Exactly solvable pieces for the spin-1 Heisenberg model on the columnar dimer square lattice, J = (1/3, 1/2, 1)

Spins 1 sit on the infinite columnar dimer square lattice. Its 2D cell has two sites (A1, A2), and A2(−1,0) is A2 shifted by (−1,0) cells. Each cell's four bonds form three symmetry classes:
class 1, J₁ = 1/3: A1–A2 (making dimers)
class 2, J₂ = 1/2: A1–A2(−1,0) (making dimers)
class 3, J₃ = 1: A1–A1(0,1), A2–A2(0,1) (making chains)
H = Σ J Sᵢ·Sⱼ counts each bond once, with ħ = 1. Bound the ground-state energy per site, e.

Decimal bounds are rounded outwards (lower ones down, upper ones up). Gaps and percentages come from the printed numbers.

Let cₖ be the mean of ⟨S·S⟩ over class k. The classes have 1/2, 1/2 and 1 bonds per site, so e = (1/6)c₁ + (1/4)c₂ + c₃. An operator inequality on a small piece, averaged over its symmetry copies, constrains c₁, c₂ and c₃ in any state. Minimizing e under such constraints gives a lower bound. A piece's sites are numbered as listed, and a sum of spins shares its letter with its quantum number.

Single bonds allow −2 ≤ c₁, c₂, c₃ ≤ 1, so e ≥ −17/6, with the optimum c = (−2, −2, −2).

Stars.
(a) On the two-arm star {A1, A1(0,1), A1(0,−1)}, K = S₂+S₃ and T = S₁+K give S₁·K = (1/2)T(T+1) − (1/2)K(K+1) − 1, with minimum −3 at (K, T) = (2, 1) (next −2 at (1, 0), then −1 at (1, 1) and (2, 2)). Its two bonds of class 3 give 2c₃ ≥ −3, which the last optimum's −4 violates.
(b) On the three-arm star {A1, A2, A1(0,1), A1(0,−1)}, K = S₂+S₃+S₄ and T = S₁+K give S₁·K = (1/2)T(T+1) − (1/2)K(K+1) − 1, with minimum −4 at (K, T) = (3, 2) (next −3 at (2, 1), then −2 at (1, 0)). Its bonds 1–2 (class 1) and 1–3, 1–4 (class 3) give c₁ + 2c₃ ≥ −4, which the last optimum's −6 violates.
(c) The three-arm star {A1, A1(0,1), A1(0,−1), A2(−1,0)} has the levels of (b). Its bonds 1–4 (class 2) and 1–2, 1–3 (class 3) give c₂ + 2c₃ ≥ −4, which the last optimum's −6 violates.
By (a), (b) and (c), e = (1/12)(2c₃) + (1/6)(c₁ + 2c₃) + (1/4)(c₂ + 2c₃) ≥ −1/4 − 2/3 − 1 = −23/12, now at c = (−1, −1, −3/2).

Complete multipartite pieces.
(d) On the square {A1, A2(0,1), A2, A1(0,1)} (opposite corners first), K = S₁+S₂, L = S₃+S₄ and T = K+L give K·L = (1/2)T(T+1) − (1/2)L(L+1) − (1/2)K(K+1), with minimum −6 at (K, L, T) = (2, 2, 0) (next −5 at (2, 2, 1)). Its bonds 1–3, 2–4 (class 1) and 1–4, 2–3 (class 3) give 2c₁ + 2c₃ ≥ −6, which the last optimum's −5 satisfies.
They gain nothing, as c = (−1, −1, −3/2) still satisfies both inequalities kept for these pieces. The other is 2c₂ + 2c₃ ≥ −6, from equal weights on the square {A1, A2(−1,1), A1(0,1), A2(−1,0)} (opposite corners first).

Trial states give upper bounds.
Put A2 down and A1 up, reversing with each step along the second axis. Then 1 of 1, 1 of 1 and 2 of 2 bonds are antiparallel, so c = (−1, −1, −1) and e ≤ −17/12 < −1.4166.
On each antiparallel bond of class 2 or 3, with i up and j down, now apply exp(−2iθ SˣᵢSʸⱼ), and write s = sin θ, u = cos θ. These gates commute, and a partner of spin S shortens a site's mean spin by u^(2S). Summing 2S over a site's partners gives m = 6. With g = uᵐ⁻¹, a gated bond's ⟨S·S⟩ is multiplied by gᵢgⱼ + s(gᵢ + gⱼ), and any other's by u^(2S) for each partner that its ends don't share:
  c₁ = −u¹²
  c₂ = −u¹⁰ − 2su⁵
  c₃ = −u¹⁰ − 2su⁵
At s = 0.16, c ≈ (−0.8559, −1.1783, −1.1783) and e ≤ −1.6155.

Each row keeps the pieces above it, except in the last column. Gaps run from the exact fractions above to the −1.6155 of the gated state, relative to its magnitude.
pieces added | inequalities kept for these pieces (the strongest for each left side) | e ≥ | gap | e ≥ from these and single bonds
single bonds | 6 | −2.8334 | 75% | −2.8334
stars | 8 | −1.9167 | 19% | −1.9167
complete multipartite pieces | 2 | −1.9167 | 19% | −2.4167
The last column also rests on:
  for complete multipartite pieces, e = (7/12)c₃ + (1/12)(2c₁ + 2c₃) + (1/8)(2c₂ + 2c₃) ≥ −7/6 − 1/2 − 3/4 = −29/12
Of the inequalities kept in all rows together, five aren't printed above, as no bound in the table needs them.

So −1.9167 ≤ e ≤ −1.6155. The gated state leaves slack 0.6434 in (a), 0.7875 in (b) and 0.4651 in (c). Multiplied by 1/12, 1/6 and 1/4, that is 17.8%, 43.6% and 38.6% of the gap of 0.3012. With e ≤ −1.6155, single bonds and the lettered inequalities force c₁ ≤ 0.807; c₂ ≤ 0.205; −1.500 ≤ c₃ ≤ −0.782.

Varying J₁ alone also uses:
  c₁ + c₂ + 2c₃ ≥ −5, from equal weights on the four-arm star {A1, A2, A1(0,1), A1(0,−1), A2(−1,0)}
The bound is then a broken line:
J₁ | optimal c | e ≥
0 to 1 | (−1, −1, −3/2) | −7/4 − (1/2)J₁
1 to 2 | (−2, −1, −1) | −5/4 − J₁